Casimir inequalities for the spin-(5/2, ½) Heisenberg dimerized J₁–J₂ chain

Each cell n ∈ ℤ has spins aₙ and bₙ of lengths 5/2 and ½ (ħ = 1), and

H = Σₙ [2 aₙ·bₙ + 4 bₙ·aₙ₊₁ + 3 (aₙ·aₙ₊₁ + bₙ·bₙ₊₁)].

Bound the ground-state energy per cell, e, in exact rationals by adding angular momenta.

Bounds and percentage ranges are rounded outwards (lower ends down, upper ends up), but a fraction's decimal after ≈ is rounded to the nearest. The gap and percentages come from the printed bounds.

Averaged over n, let x = ⟨aₙ·bₙ⟩, y = ⟨bₙ·aₙ₊₁⟩, z = ⟨aₙ·aₙ₊₁⟩ and u = ⟨bₙ·bₙ₊₁⟩, so that e = 2x + 4y + 3z + 3u. A block here is two groups of spins, with one coupling inside each and one between them. The pairs in a group of total length A add up to [A(A + 1) − Σs(s + 1)]/2, and groups of lengths A ≥ B have a scalar product in [−B(A + 1), AB]. A block's lowest level is a linear inequality on the means, and a linear program combines these.

Single bonds give x ≥ −7/4, y ≥ −7/4, z ≥ −35/4 and u ≥ −3/4, so e ≥ −7/2 − 7 − 105/4 − 9/4 = −39.

Blocks of three spins:
- With a₁ + a₂ of length 0, 1, 2, 3, 4 or 5, 4 b₁·(a₁ + a₂) + a₁·a₂ is at least −35/4, −47/4, −47/4, −43/4, −35/4 or −23/4, so 4x + 4y + z ≥ −47/4 (the last optimum had −91/4).
- With a₂ + b₂ of length 2 or 3, 6 b₁·(a₂ + b₂) + a₂·b₂ is at least −9 − 7/4 = −43/4 or −12 + 5/4 = −43/4, so x + 6y + 6u ≥ −43/4 (was −67/4).
- With b₁ + b₂ of length 0 or 1, 2 a₂·(b₁ + b₂) + 7 b₁·b₂ is at least 0 − 21/4 = −21/4 or −7 + 7/4 = −21/4, so 2x + 2y + 7u ≥ −21/4 (was −49/4).
- a₂·(a₁ + a₃) ≥ −5/2×(5 + 1), so z ≥ −15/2 (was −35/4).
Then e = (5/14)(4x + 4y + z) + (2/5)(x + 6y + 6u) + (3/35)(2x + 2y + 7u) + (37/14)z ≥ −235/56 − 43/10 − 9/20 − 555/28 = −1611/56 ≈ −28.7679. An optimal point is x = 19/56, y = −157/112, z = −15/2, u = −25/56.

Blocks of four spins:
- a₂·(a₁ + b₁ + a₃) ≥ −5/2×(11/2 + 1), so y + 2z ≥ −65/4 (was −1837/112).
- b₂·(b₁ + a₃ + b₃) ≥ −½×(7/2 + 1), so y + 2u ≥ −9/4 (was −257/112).
Then e = (5/13)(4x + 4y + z) + (3/13)(2x + 2y + 7u) + (17/13)(y + 2z) + (9/13)(y + 2u) ≥ −235/52 − 63/52 − 85/4 − 81/52 = −371/13 ≈ −28.5385. An optimal point is x = 15/52, y = −71/52, z = −387/52, u = −23/52. Such blocks of five or six gain nothing in x, y, z and u alone.

Bring in the uncoupled p = ⟨bₙ·aₙ₊₂⟩, which must cancel in the end:
- With b₁ + a₂ + a₃ of length ½, 3/2, 5/2, 7/2, 9/2 or 11/2, 3 b₂·(b₁ + a₂ + a₃) + b₁·a₂ + b₁·a₃ + a₂·a₃ is at least −11, −11, −10, −8, −5 or −1, so 3x + 4y + z + 3u + p ≥ −11.
- With b₁ + a₂ of length 2 or 3, (a₁ + a₃)·(b₁ + a₂) + 2 b₁·a₂ is at least −12 − 7/2 = −31/2 or −18 + 5/2 = −31/2, so x + 2y + 2z + p ≥ −31/2.
- b₂·(b₁ + b₃) ≥ −½×(1 + 1), so u ≥ −1/2.
- b₁·a₃ ≤ ½×5/2, so p ≤ 5/4.
Then e = (1/5)(3x + 4y + z + 3u + p) + (7/5)(x + 2y + 2z + p) + (2/5)(y + 2u) + (8/5)u − (8/5)p ≥ −11/5 − 217/10 − 9/10 − 4/5 − 2 = −138/5 = −27.6. An optimal point is x = 11/20, y = −5/4, z = −37/5, u = −1/2, p = 5/4.

Bring in the uncoupled q = ⟨aₙ·bₙ₊₁⟩ and r = ⟨aₙ·aₙ₊₂⟩, which must cancel in the end:
- With a₁ + b₁ + b₂ + a₃ of length 0, 1, 2, 3, 4, 5 or 6, 2 a₂·(a₁ + b₁ + b₂ + a₃) + a₁·b₁ + a₁·b₂ + a₁·a₃ + b₁·b₂ + b₁·a₃ + b₂·a₃ is at least −19/2, −31/2, −41/2, −47/2, −49/2, −49/2 or −47/2, so 3x + 3y + 4z + u + p + q + r ≥ −49/2.
- With a₁ + b₁ + a₃ of length ½, 3/2, 5/2, 7/2, 9/2 or 11/2, 11 a₂·(a₁ + b₁ + a₃) + 5 (a₁·b₁ + a₁·a₃ + b₁·a₃) is at least −63, −94, −120, −130, −135 or −135, so 5x + 11y + 22z + 5p + 5r ≥ −135.
- With a₁ + b₁ of length 2 or 3, −6 a₃·(a₁ + b₁) + 5 a₁·b₁ is at least −30 − 35/4 = −155/4 or −45 + 25/4 = −155/4, so 5x − 6p − 6r ≥ −155/4.
- With b₂ + a₃ of length 2 or 3, −6 a₁·(b₂ + a₃) + 5 b₂·a₃ is at least −30 − 35/4 = −155/4 or −45 + 25/4 = −155/4, so 5y − 6q − 6r ≥ −155/4.
Then e = (21/40)(3x + 3y + 4z + u + p + q + r) + (3/10)(x + 2y + 2z + p) + (3/220)(5x + 11y + 22z + 5p + 5r) + (1/88)(5x − 6p − 6r) + (99/80)(y + 2u) + (7/80)(5y − 6q − 6r) − (33/40)p ≥ −1029/80 − 93/20 − 81/44 − 155/352 − 891/320 − 217/64 − 33/32 = −27. An optimal point is x = 5/4, y = −7/4, z = −29/4, u = −1/4, p = 5/4, q = −5/4, r = 25/4.

All two-group blocks of up to six among seven consecutive spins (ordered a₁, b₁, a₂, …), with 12 unknowns, stay at −27. The uncoupled p, q and r were picked with hindsight, by trying subsets of the means in this program's certificate.

From above, take products of blocks in which two groups at full length are coupled to their least total spin. The projection theorem gives the moments, and a bond between blocks has their product. Periods of 1, 2, 3 and 4 cells were searched.
- Single spins, repeated every two cells: point a₁, b₁ up and a₂, b₂ down. Then x = 5/4, y = −5/4, z = −25/4 and u = −1/4, so e ≤ −22.
- Pairs, repeated every two cells: couple a₂ with b₁ to total spin 2, pointing down, so that ⟨b₁·a₂⟩ = −7/4, ⟨aᶻ₂⟩ = −7/3 and ⟨bᶻ₁⟩ = 1/3; likewise a₃ with b₂, pointing up. Then x = 7/9, y = −7/4, z = −49/9 and u = −1/9, so e ≤ −199/9 ≈ −22.1111.
- Up to four spins, repeated every four cells: couple a₁ + b₁ + a₃ (spin 11/2) with a₂ to total spin 3, pointing up, so that, for example, ⟨b₁·a₂⟩ = −65/44, ⟨a₁·a₂⟩ = −325/44, ⟨bᶻ₁⟩ = 39/88, ⟨aᶻ₁⟩ = 195/88 and ⟨aᶻ₂⟩ = −15/8; couple b₂ + a₄ + b₄ (spin 7/2) with b₃ to total spin 3, pointing down, so that, for example, ⟨b₃·a₄⟩ = −45/28, ⟨b₂·b₃⟩ = −9/28, ⟨aᶻ₄⟩ = −135/56, ⟨bᶻ₂⟩ = −27/56 and ⟨bᶻ₃⟩ = 3/8. Then x = (2×5/4 + 405/448 + 585/704)/4 = 10435/9856, y = (−65/44 − 2×5265/4928 − 45/28)/4 = −12865/9856, z = (−2×325/44 − 2×26325/4928)/4 = −62725/9856 and u = (−2×1053/4928 − 2×9/28)/4 = −2637/9856, so e ≤ −56669/2464 ≈ −22.9988.

Numerically, locally translation-invariant density matrices on 7 spins certify e ≥ −26.599 (4 s for the best cluster tried), and a matrix-product state of bond dimension 32 certifies e ≤ −25.774 (2 s). The gap between the rational bounds −27 and −56669/2464 is 4.00, about 16% of |e| ≈ 25.774. By the numerical bounds, the rational lower bound's own error is 10 to 31% of that gap.

The matrix-product state has x = 1.120, y = −1.572, z = −6.949, u = −0.293, p = 1.181, q = −0.919 and r = 5.344 (uncertified). Its excess over −27, which includes its own error, is the sum of each inequality's slack times its multiplier:

inequality | slack | multiplier | product
3x + 3y + 4z + u + p + q + r ≥ −49/2 | 0.661 | 21/40 | 0.347
x + 2y + 2z + p ≥ −31/2 | 0.759 | 3/10 | 0.228
5x + 11y + 22z + 5p + 5r ≥ −135 | 3.055 | 3/220 | 0.042
5x − 6p − 6r ≥ −155/4 | 5.200 | 1/88 | 0.059
y + 2u ≥ −9/4 | 0.092 | 99/80 | 0.114
5y − 6q − 6r ≥ −155/4 | 4.340 | 7/80 | 0.380
p ≤ 5/4 | 0.069 | 33/40 | 0.057

These products, from the rounded means, add up to 1.227.